A particle in a wavy disc with the harmonics 2, 3 and 4

A hard wall follows (0.6ρ cos t, ρ sin t), with ρ = 1 + 0.15 cos 2t + 0.05 cos 3t + 0.05 cos 4t. Bound the lowest eigenvalue λ of the continuum −∇² inside.

Bounds, including those on the sums u and v, are rounded outwards (lower ones down, upper ones up). Percentages come from the printed bounds.

The area is 0.60825π, so Faber–Krahn gives λ ≥ 9.507. In polar coordinates, these two sums solve −∇²ψ = k²ψ exactly, for k = 3.1 and 3.16:

u = J₀(3.1r) + 0.05 J₁(3.1r) cos θ − 0.25 J₂(3.1r) cos 2θ + 0.23 J₃(3.1r) cos 3θ + 0.38 J₄(3.1r) cos 4θ − 0.86 J₅(3.1r) cos 5θ − 4.2 J₆(3.1r) cos 6θ
v = J₀(3.16r) + 0.04 J₁(3.16r) cos θ − 0.22 J₂(3.16r) cos 2θ + 0.26 J₃(3.16r) cos 3θ + 0.32 J₄(3.16r) cos 4θ − 0.94 J₅(3.16r) cos 5θ − 3.6 J₆(3.16r) cos 6θ

Along the part of the wall that symmetry doesn't repeat, with each term rounded to four decimals and left out if that gives zero:

t | r, θ | u on the wall | v on the wall
0° | 0.750, 0.0° | 0.0421 + 0.0268 − 0.1046 + 0.0424 + 0.0219 − 0.0121 − 0.0118 = 0.0047 | 0.0182 + 0.0211 − 0.0937 + 0.0501 + 0.0197 − 0.0144 − 0.0113 = −0.0103
15° | 0.755, 24.1° | 0.0330 + 0.0243 − 0.0703 + 0.0132 − 0.0025 + 0.0063 + 0.0100 = 0.0140 | 0.0091 + 0.0191 − 0.0630 + 0.0156 − 0.0022 + 0.0075 + 0.0096 = −0.0043
30° | 0.757, 43.9° | 0.0303 + 0.0191 − 0.0041 − 0.0288 − 0.0226 + 0.0098 + 0.0014 = 0.0051 | 0.0063 + 0.0150 − 0.0036 − 0.0340 − 0.0203 + 0.0116 + 0.0014 = −0.0236
45° | 0.754, 59.0° | 0.0351 + 0.0137 + 0.0495 − 0.0429 − 0.0125 − 0.0053 − 0.0122 = 0.0254 | 0.0112 + 0.0108 + 0.0443 − 0.0507 − 0.0112 − 0.0063 − 0.0116 = −0.0135
60° | 0.779, 70.9° | −0.0053 + 0.0085 + 0.0851 − 0.0389 + 0.0059 − 0.0143 − 0.0061 = 0.0349 | −0.0292 + 0.0066 + 0.0762 − 0.0458 + 0.0053 − 0.0170 − 0.0058 = −0.0097
75° | 0.841, 80.9° | −0.1003 + 0.0037 + 0.1092 − 0.0251 + 0.0259 − 0.0145 + 0.0129 = 0.0118 | −0.1236 + 0.0029 + 0.0972 − 0.0295 + 0.0232 − 0.0172 + 0.0123 = −0.0347
90° | 0.900, 90.0° | −0.1809 + 0.1192 + 0.0401 + 0.0324 = 0.0108 | −0.2027 + 0.1057 + 0.0358 + 0.0308 = −0.0304
105° | 0.910, 99.1° | −0.1939 − 0.0032 + 0.1137 + 0.0293 + 0.0334 + 0.0204 + 0.0199 = 0.0196 | −0.2154 − 0.0024 + 0.1007 + 0.0343 + 0.0298 + 0.0242 + 0.0189 = −0.0099
120° | 0.871, 109.1° | −0.1421 − 0.0072 + 0.0922 + 0.0491 + 0.0085 + 0.0234 − 0.0113 = 0.0126 | −0.1647 − 0.0056 + 0.0819 + 0.0577 + 0.0076 + 0.0278 − 0.0107 = −0.0060
135° | 0.813, 121.0° | −0.0577 − 0.0127 + 0.0528 + 0.0506 − 0.0160 + 0.0074 − 0.0184 = 0.0060 | −0.0814 − 0.0099 + 0.0471 + 0.0595 − 0.0144 + 0.0088 − 0.0175 = −0.0078
150° | 0.757, 136.1° | 0.0303 − 0.0191 − 0.0041 + 0.0288 − 0.0226 − 0.0098 + 0.0014 = 0.0049 | 0.0063 − 0.0150 − 0.0036 + 0.0340 − 0.0203 − 0.0116 + 0.0014 = −0.0088
165° | 0.711, 155.9° | 0.1088 − 0.0254 − 0.0660 − 0.0115 − 0.0020 − 0.0048 + 0.0071 = 0.0062 | 0.0852 − 0.0201 − 0.0593 − 0.0135 − 0.0018 − 0.0057 + 0.0068 = −0.0084
180° | 0.690, 180.0° | 0.1445 − 0.0282 − 0.0957 − 0.0349 + 0.0164 + 0.0083 − 0.0074 = 0.0030 | 0.1213 − 0.0223 − 0.0861 − 0.0413 + 0.0148 + 0.0099 − 0.0071 = −0.0108

A fine grid with a bound on the second derivative proves u ≥ 0.0029 and v ≤ −0.0037 on the whole wall. As v(0) = 1, a nodal domain of v lies inside, so λ ≤ 3.16² = 9.9856. If u were negative somewhere inside, that nodal domain would have the level 3.1², and so by Faber–Krahn an area of at least 0.6017π. For r ≤ 0.1, |Jₘ(x)| ≤ (x/2)ᵐ/m! gives u ≥ J₀(0.31) − 0.011 > 0. The remaining area 0.59825π is too small. So u is positive, and by Barta λ ≥ 3.1² = 9.61. Linear programs for the coefficients, which must leave a margin for the gaps in the grid, give:

highest order | lower | upper | gap/upper | time
0 | 6.9 | 12.2 | 43% | 0.1 s
1 | 7.1 | 11.2 | 37% | 0.3 s
2 | 8.9 | 10.8 | 18% | 0.2 s
4 | 9.45 | 10.13 | 6.7% | 0.3 s
7 | 9.69 | 9.89 | 2.0% | 0.4 s
11 | 9.759 | 9.823 | 0.65% | 0.6 s
17 | 9.783 | 9.799 | 0.16% | 1.0 s

The best lower bound, 9.783, beats Faber–Krahn by 2.9%.